Local energies of the spin-1 Ising comb with a field along x and a field along z

Each cell n ∈ ℤ has spins aₙ and bₙ of length 1 (ħ = 1), and

H = Σₙ [aᶻₙaᶻₙ₊₁ + 0.75 aᶻₙbᶻₙ − aˣₙ − bˣₙ − 2 (aᶻₙ + bᶻₙ)].

Bound the ground-state energy per cell, e, by Barta's inequality with Jastrow functions.

Bounds are rounded outwards (lower ones down, upper ones and ⟨H⟩ up), but a fraction's decimal after ≈ is rounded to the nearest. Gaps come from the printed bounds.

No off-diagonal element in the z basis is positive. The ground state is then nonnegative, so for any ψ > 0, e is an average of the local energy Hψ/ψ per cell over configurations, and at least its minimum. For spins of length s and z component m, put ψ = φ Π √binomial(2s, s + m). A step from m to m ± 1 then contributes s ∓ m in place of a square root. A pattern lists the sites in the order a₁, b₁, a₂, … and repeats. In patterns, +, 0 and − are m = 1, 0 and −1.

For φ = 1 the local energy is −4.25 on ++, −3 on +0, −1.75 on +−, −4 on 0+, −4.625 on ++0+, −5 on ++−+ and −4.375 on +0−+, and a search of all patterns finds nothing lower than −5.

For φ = Πₙ u^(aᶻₙ) v^(bᶻₙ) w^((aᶻₙ)²), lowering aᶻₙ multiplies φ by u⁻¹ w^(−2aᶻₙ + 1); lowering bᶻₙ, by v⁻¹ (with the values before the move).

pattern | local energy | at u = 5/4, v = 5/2, w = 3/2
++ | −2.25 − u⁻¹w⁻¹ − v⁻¹ | −3.1833
+0 | −1 − u⁻¹w⁻¹ − 0.5(v⁻¹ + v) | −2.9833
+− | 0.25 − u⁻¹w⁻¹ − v | −2.7833
0+ | −2 − 0.5(u⁻¹w + uw) − v⁻¹ | −3.9375
++0+ | −2.625 − 0.5u⁻¹w⁻¹ − 0.25(u⁻¹w + uw) − v⁻¹ | −4.0604
++−+ | −3 − 0.5(u⁻¹w⁻¹ + uw⁻¹) − v⁻¹ | −4.0833
+00+ | −2 − 0.5u⁻¹w⁻¹ − 0.25(u⁻¹w + v + uw) − 0.75v⁻¹ | −3.9604
+0−+ | −2.375 − 0.5(u⁻¹w⁻¹ + uw⁻¹) − 0.75v⁻¹ − 0.25v | −3.9833
+−0+ | −1.375 − 0.5(u⁻¹w⁻¹ + v⁻¹ + v) − 0.25(u⁻¹w + uw) | −3.8604

Each piece of the local energy depends on at most three consecutive spins, so a configuration is a path through overlapping words, and the lowest is a cycle. The table shows a few, including the lowest from a search of them all, the pattern ++−+, so e ≥ −49/12 ≈ −4.0833.

A matrix-product state of bond dimension 32 gives e ≤ −3.644. Each row below optimizes one factor for every product of z components of its type. Distances count places in the order above. The factors printed above were simplified, so a row of the same type can do better. A gap is the distance to −3.644 as a fraction of |e| ≈ 3.644.

products | factors | e ≥ | gap | some lowest patterns | ⟨H⟩ in ψ | time
one site | 4 | −4.021 | 10% | ++0+, ++−+, +00+ | −3.389 | 0.01 s
pairs, distance ≤ 1 | 6 | −3.947 | 8.3% | ++0+, ++00, ++−+ | −3.437 | 0.01 s
pairs, distance ≤ 2 | 8 | −3.737 | 2.6% | +0, −+, ++0+ | −3.629 | 0.03 s
pairs, distance ≤ 3 | 10 | −3.737 | 2.6% | +0, −+, ++0+ | −3.629 | 0.04 s
pairs, distance ≤ 4 | 12 | −3.712 | 1.9% | +0, +00+, ++0+++−+ | not computed | 1 s
degree ≤ 4, distance ≤ 1 | 12 | −3.945 | 8.3% | ++0+, ++00, ++0− | −3.442 | 0.1 s
degree ≤ 4, distance ≤ 2 | 28 | −3.710 | 1.8% | ++, 0+, +++0 | −3.631 | 0.6 s

So local energies and that state give −3.710 ≤ e ≤ −3.644. The lower bound comes from the optimized factors of the row “degree ≤ 4, distance ≤ 2”, by a separate certificate that is not printed. For comparison, locally translation-invariant density matrices on four spins give e ≥ −3.710 (0.06 s).